Is ClBaBr linear or bent?

Let ρ be the departure of the Cl–Ba–Br angle of ClBaBr from 180°, in radians, and model the bend as motion in a whole plane with radius ρ. In cm⁻¹,

H = −0.141∇² + V, V = −1555.6ρ² + 1171.1ρ⁴.

V was fitted to MP2/def2-TZVPP energies along a relaxed scan, cut at ρ = 0.9 to suit the fit (rms error 6 cm⁻¹), and K = 0.141 comes from the mass-weighted length of that path's inner part; the rounded numbers define H. Its levels E(n, ℓ) have n radial nodes and angular momentum ℓ. Bound γ = 1 − 4[E(0,1) − E(0,0)]/[E(1,0) − E(0,0)], which is −1 for a harmonic linear molecule and +1 for a rigidly bent one. All claims are about this model, not about experiment.

Bounds, including derived ones, are rounded outwards (lower ones down, upper ones up). Slacks come from the printed numbers.

V is lowest, −516.59, at an angle of 133.3°. Put t = ρ². The uncertainty relation in sector ℓ is ⟨−∇²⟩⟨t⟩ ≥ (ℓ + 1)², so a line under V(t) gives a bound. V exceeds its tangent at t = b by 1171.1(t − b)². For ℓ = 0, b = 0.6643 gives −516.80 + 2√(0.141·0.32346), so E(0,0) ≥ −517. For ℓ = 1, b = 0.6647 gives −517.42 + 4√(0.141·1.26034), so E(0,1) ≥ −516. For ℓ = 2, b = 0.6654 gives −518.51 + 6√(0.141·2.89988), so E(0,2) ≥ −515.

From above, the radial function ρ^p exp(−kt) has ⟨tʲ⟩ = (p + 1)…(p + j)/(2k)ʲ and kinetic energy 2Kk(1 + ℓ²/p), or 2Kk at ℓ = 0. For ℓ = 0, p = 48 and k = 37.3 give kinetic energy 10.519 and ⟨V⟩ = −1021.775 + 515.564, so E(0,0) ≤ −495.69. For ℓ = 1, p = 48 and k = 37.3 give kinetic energy 10.738 and ⟨V⟩ = −1021.775 + 515.564, so E(0,1) ≤ −495.47. For ℓ = 2, p = 48 and k = 37.2 give kinetic energy 11.365 and ⟨V⟩ = −1024.522 + 518.339, so E(0,2) ≤ −494.81.

Barta's bound, the least local energy Hψ/ψ of a nodeless radial function, can follow the shape of V. The function exp(−56.92t)(1 + 2.49t)^60 has local energy

(−52.1587 − 6219.37t + 8408.25t² − 15142.2t³ + 7260.94t⁴)/(1 + 2.49t)²,

which dips to −496.606 at t = 0.37 and −496.609 at t = 0.68. The table gives its minimum, checked by Sturm's theorem, and each bound's slack, which is its distance to the opposite bound in the last row of the final table, relative to the zero-point energy 20.79.

ℓ | Barta's function | bound | slack | slack of the tangent | slack from above
0 | exp(−56.92t)(1 + 2.49t)^60 | −496.61 | 3.9% | 102% | 0.54%
1 | ρ exp(−57.1t)(1 + 2.42t)^60 | −496.43 | 4.1% | 98% | 0.55%
2 | ρ² exp(−57.2t)(1 + 2.35t)^60 | −495.81 | 4.2% | 97% | 0.56%

E(1,0) has a node, so Barta's bound does not reach it. Write V = −806.77079 + 388.426ρ² + 1171.1(ρ² − 0.83)², and replace the square of R = ρ² − 0.83 by RPR ≤ R², where P projects on N states of the oscillator in front, as Bazley and Fox do. That lowers every level and leaves a finite matrix. With Ritz values from above, in N + 1 states:

N | E(0,0) | E(0,1) | E(0,2) | E(1,0) | γ | time
4 | [−674, −282] | [−660, −310] | [−645, −334] | [−644, −153] | no bound | 10 ms
8 | [−559, −456] | [−545, −467] | [−531, −476] | [−526, −359] | no bound | 20 ms
12 | [−497.5, −495.6] | [−496.8, −495.3] | [−495.55, −494.77] | [−459.1, −452.6] | [0.75, 1.00] | 20 ms
16 | [−495.812, −495.799] | [−495.5861, −495.5828] | [−494.9294, −494.9259] | [−454.81, −454.50] | [0.9776, 0.9794] | 30 ms
20 | [−495.80273, −495.80259] | [−495.58356, −495.58352] | [−494.92659, −494.92656] | [−454.5730, −454.5702] | [0.978732, 0.978752] | 30 ms
24 | [−495.80263, −495.80262] | [−495.58354, −495.58353] | [−494.92658, −494.92657] | [−454.57091, −454.57087] | [0.978744, 0.978747] | 40 ms

So in this model ClBaBr is close to the bent limit. Its ground level lies below the barrier to linearity, by about 496 cm⁻¹. E(1,0) − E(0,2), which is zero for an oscillator, lies in [40.355, 40.356].

Gaps and ratios use the printed bounds unless stated. Intermediate decimals and uncertified values are each rounded from full precision. The verdict uses the row N = 24.